Ground state of a quantum graph with one independent loop and three Dirichlet ends

The wires are AC, AD, BE, DE, DG, BO of length 1; AB of length 2; DF, GH, EO, GO of length 3. On each, the Hamiltonian is −d²/dx². At an end marked O, ψ = 0. At the vertices A to H, ψ is continuous and its outgoing slopes add up to zero. Bound the lowest level λ₁.

Bounds are rounded outwards (lower ones down, upper ones up), and the tabulated energies are rounded up. Gaps come from the printed bounds.

The total length is 20, and cutting AC, DF or GH would isolate a part from O, so rearrangement onto an interval with one free end gives λ₁ ≥ π²/1600 ≥ 0.00616.

The torsion function w solves −w″ = 1. Its vertex values, named after the vertices, obey Σ(own − neighbour's)/ℓ = Σℓ/2, summed over a vertex's wires, of lengths ℓ:

5A − B − 2C − 2D = 4
−A + 5B − 2E = 4
−2A + 2C = 1
−3A + 10D − 3E − F − 3G = 9
−6B − 6D + 14E = 15
−2D + 2F = 9
−6D + 10G − 2H = 21
−2G + 2H = 9

So (A, B, C, D, E, F, G, H) = (963, 541, 997, 1004, 735, 1310, 1008, 1314)/68.

wire | ℓ | w, with x from the first end | maximum | ∫w | ∫w²
AB | 2 | 963/68 − 143x/68 − x²/2 | 14.16 at A | 22.78 | 266.0
AC | 1 | 963/68 + x − x²/2 | 14.66 at C | 14.50 | 210.1
AD | 1 | 963/68 + 75x/68 − x²/2 | 251/17 at D | 14.55 | 211.6
BE | 1 | 541/68 + 57x/17 − x²/2 | 10.81 at E | 9.47 | 90.3
DE | 1 | 251/17 − 235x/68 − x²/2 | 251/17 at D | 12.87 | 166.9
DF | 3 | 251/17 + 3x − x²/2 | 655/34 at F | 906/17 | 952.2
DG | 1 | 251/17 + 19x/34 − x²/2 | 14.92 at x = 19/34 | 14.88 | 221.3
GH | 3 | 252/17 + 3x − x²/2 | 657/34 at H | 909/17 | 958.4
BO | 1 | 541/68 − 507x/68 − x²/2 | 7.956 at B | 4.06 | 21.8
EO | 3 | 735/68 − 143x/68 − x²/2 | 10.81 at E | 18.46 | 143.2
GO | 3 | 252/17 − 117x/34 − x²/2 | 252/17 at G | 24.49 | 255.1

For a positive function, the least value of −w″/w is a lower bound (Barta), so λ₁ ≥ 1/max w ≥ 0.05175. As a trial state, w gives λ₁ ≤ ∫w/∫w² ≈ 242.8/3497, at most 0.06944.

A bound on λ₂ comes from the trace of the Green function. Between vertices it is the inverse R of the conductance matrix, and 136R has the lower triangle

A: 201
B: 75 97
C: 201 75 337
D: 128 64 128 160
E: 87 69 87 96 129
F: 128 64 128 160 96 568
G: 96 48 96 120 72 120 192
H: 96 48 96 120 72 120 192 600

Setting ψ = 0 at all vertices lowers no level, and reduces Σ1/λₙ by T = Σℓ(Rᵤᵤ + Rᵤᵥ + Rᵥᵥ)/3 = (746 + 739 + 489 + 295 + 385 + 2664 + 472 + 2952 + 97 + 387 + 576)/408 = 4901/204. It leaves the lowest levels π²/9 and π²/9. So 1/λ₁ ≤ T + 9/π², or λ₁ ≥ 0.04010, and 1/λ₂ ≤ T + 18/π² − 1/0.06944, or λ₂ ≥ 0.0873.

With more digits, the energy of w is 242.814/3497.00 ≈ 0.069435, and its variance is 20/3497.00 − 0.069435² ≈ 0.000898. Temple's bound is 0.069435 − 0.000898/(0.0873 − 0.069435), so λ₁ ≥ 0.01916, no better than Barta's 0.05175. Each further step solves −v″ = w and replaces w by v. The table gives its energy and variance, and Temple's bound both with λ₂ ≥ 0.0873 and with λ₂ ≥ 0.196, which an exact count of levels proves.

step | upper | variance | lower, with 0.0873 | with 0.196 | smaller gap/upper | time so far
1 | 0.069435 | 0.000898 | 0.01916 | 0.06233 | 10% | <1 ms
2 | 0.0681712 | 1.187×10⁻⁵ | 0.067550 | 0.068078 | 0.14% | 2 ms
3 | 0.06812963 | 5.13×10⁻⁷ | 0.0681028 | 0.0681256 | 0.0059% | 3 ms
4 | 0.068127284 | 3.4×10⁻⁸ | 0.06812551 | 0.06812701 | 0.00040% | 5 ms